The second electron miniband of a CdTe/CdMgTe superlattice with eight layers in 26 nm

At zero in-plane momentum, an electron's envelope u(z) has H = −(d/dz) p (d/dz) + V, with p = (38.1/m) meV nm² for a relative mass m. These model layers repeat without end:

layer | material | d (nm) | V (meV) | m
1 | Cd0.7Mg0.3Te | 2 | 360 | 0.12
2 | CdTe | 5 | 0 | 0.1
3 | Cd0.7Mg0.3Te | 2 | 360 | 0.12
4 | CdTe | 4 | 0 | 0.1
5 | Cd0.7Mg0.3Te | 1 | 360 | 0.12
6 | CdTe | 6 | 0 | 0.1
7 | Cd0.7Mg0.3Te | 2 | 360 | 0.12
8 | CdTe | 4 | 0 | 0.1

Enclose miniband 2 for all Bloch vectors, in meV.

All bounds are rounded outwards (lower ones down, upper ones up). Widths, gaps and percentages come from the printed bounds.

A free (Neumann) cut lets u jump, so it can only lower the levels. A hard (Dirichlet) one forces u = 0, and can only raise them. Neither leaves any dependence on the Bloch vector. Cutting all eight interfaces leaves boxes with levels V + p(jπ/d)², from j = 0 if free and j = 1 if hard. Here p ≈ 317.50, 381.00, 317.50, 381.00, 317.50, 381.00, 317.50, 381.00 and pπ²/d² ≈ 783.40, 150.41, 783.40, 235.02, 3133.6, 104.45, 783.40, 235.02. Rounded outwards, the free levels start 0, 0, 0 and the hard ones 105, 151, 236.

Cutting through the middles of layers 1, 3, 5 and 7 leaves four wells.

between layers | lowest free levels ≥ | lowest hard levels ≤
1 and 3 | 59.98, 229.75 | 81.97, 327.86
3 and 5 | 66.38 | 127.38
5 and 7 | 40.84, 171.99 | 68.03, 272.40
7 and 1 | 78.18 | 112.83

Sorted, these put miniband 2 in [59.98, 81.97] and miniband 3 above 66.38, which doesn't separate them.

Each level is certified by a count. A layer's solution with end values u and w gives ⟨H − E⟩ = a(u² + w²) − 2buw, where q = √(|E − V|/p), a = pq cot qd and b = pq/sin qd (hyperbolic if E < V). Adding these forms gives an exact Schur complement, a cyclic matrix in which neighbouring interfaces couple by −b (the last by +b if u is antiperiodic). So the levels below E number Σ ⌊qd/π⌋, over layers with E > V, plus that matrix's negative pivots (Wittrick–Williams).

By Floquet theory the bottom of miniband 2 is the second antiperiodic level. At E = 67.14, with p and q unrounded in the later columns:

layer | E − V | q | qd | a | b
1 | −292.86 | 0.9604 | 1.921 | 318.305 | 91.295
2 | 67.14 | 0.4198 | 2.099 | −93.310 | 185.168
3 | −292.86 | 0.9604 | 1.921 | 318.305 | 91.295
4 | 67.14 | 0.4198 | 1.679 | −17.397 | 160.882
5 | −292.86 | 0.9604 | 0.960 | 409.600 | 273.476
6 | 67.14 | 0.4198 | 2.519 | −222.675 | 274.162
7 | −292.86 | 0.9604 | 1.921 | 318.305 | 91.295
8 | 67.14 | 0.4198 | 1.679 | −17.397 | 160.882

From the interface before layer 1, the diagonal is 300.908, 224.995, 224.995, 300.908, 392.203, 186.925, 95.630, 300.908 and the corner entry 160.882. These rounded entries have pivots 301, 197, 51.2, 138, 205, −178, 518, 1.1, of the same signs as the exact ones, so the count is 0 + 1 = 1 and the bottom is above 67.14.

The top of miniband 2 is the second periodic level. At E = 67.89:

layer | E − V | q | qd | a | b
1 | −292.11 | 0.9592 | 1.918 | 317.964 | 91.413
2 | 67.89 | 0.4221 | 2.111 | −96.368 | 187.491
3 | −292.11 | 0.9592 | 1.918 | 317.964 | 91.413
4 | 67.89 | 0.4221 | 1.688 | −19.018 | 161.950
5 | −292.11 | 0.9592 | 0.959 | 409.377 | 273.577
6 | 67.89 | 0.4221 | 2.533 | −230.678 | 281.209
7 | −292.11 | 0.9592 | 1.918 | 317.964 | 91.413
8 | 67.89 | 0.4221 | 1.688 | −19.018 | 161.950

From the interface before layer 1, the diagonal is 298.946, 221.596, 221.596, 298.946, 390.359, 178.699, 87.286, 298.946 and the corner entry −161.950. These rounded entries have pivots 299, 194, 40.1, 90.4, 100, −569, 226, −3.6, of the same signs as the exact ones, so the count is 0 + 2 = 2 and the top is below 67.89.

Bisecting on the same count gives the levels for each choice of cut:

cut at | bottom ≥ | top ≤ | excess over the last row's width | time
every interface | 0 | 151 | 2.0×10⁴% | –
every barrier | 59.98 | 81.97 | 2876% | 0.4 s
middle of layer 1 only | 63.91 | 73.79 | 1237% | 0.1 s on average
middle of layer 2 only | 67.0 | 90.6 | 3094% | –
middle of layer 3 only | 63.63 | 73.38 | 1219% | –
middle of layer 4 only | 66.02 | 68.50 | 236% | –
middle of layer 5 only | 64.73 | 67.90 | 329% | –
middle of layer 6 only | 53.1 | 87.8 | 4596% | –
middle of layer 7 only | 66.980 | 67.890 | 23% | –
middle of layer 8 only | 66.28 | 68.81 | 242% | –
no cut | 67.145 | 67.884 | – | 0.1 s

The free cut in layer 3 loses about 3.5 at the bottom. Adding γu² just after it and subtracting γu² just before it changes nothing in the uncut crystal, but makes the bound 65.894 at γ = −86, 67.142 at γ = −170 and 51.270 at γ = −340 meV nm. These γ are chosen from the uncut crystal's edge state, as about half, once and twice its p(du/dz)/u ≈ −172 there.

With no cut, the bottom is also at most 67.146 and the top at least 67.883, so the width lies in [0.737, 0.739]. Miniband 1 ends in [49.079, 49.080], so the gap below lies in [18.065, 18.067]. Miniband 3 starts in [90.603, 90.604], so the gap above lies in [22.719, 22.721].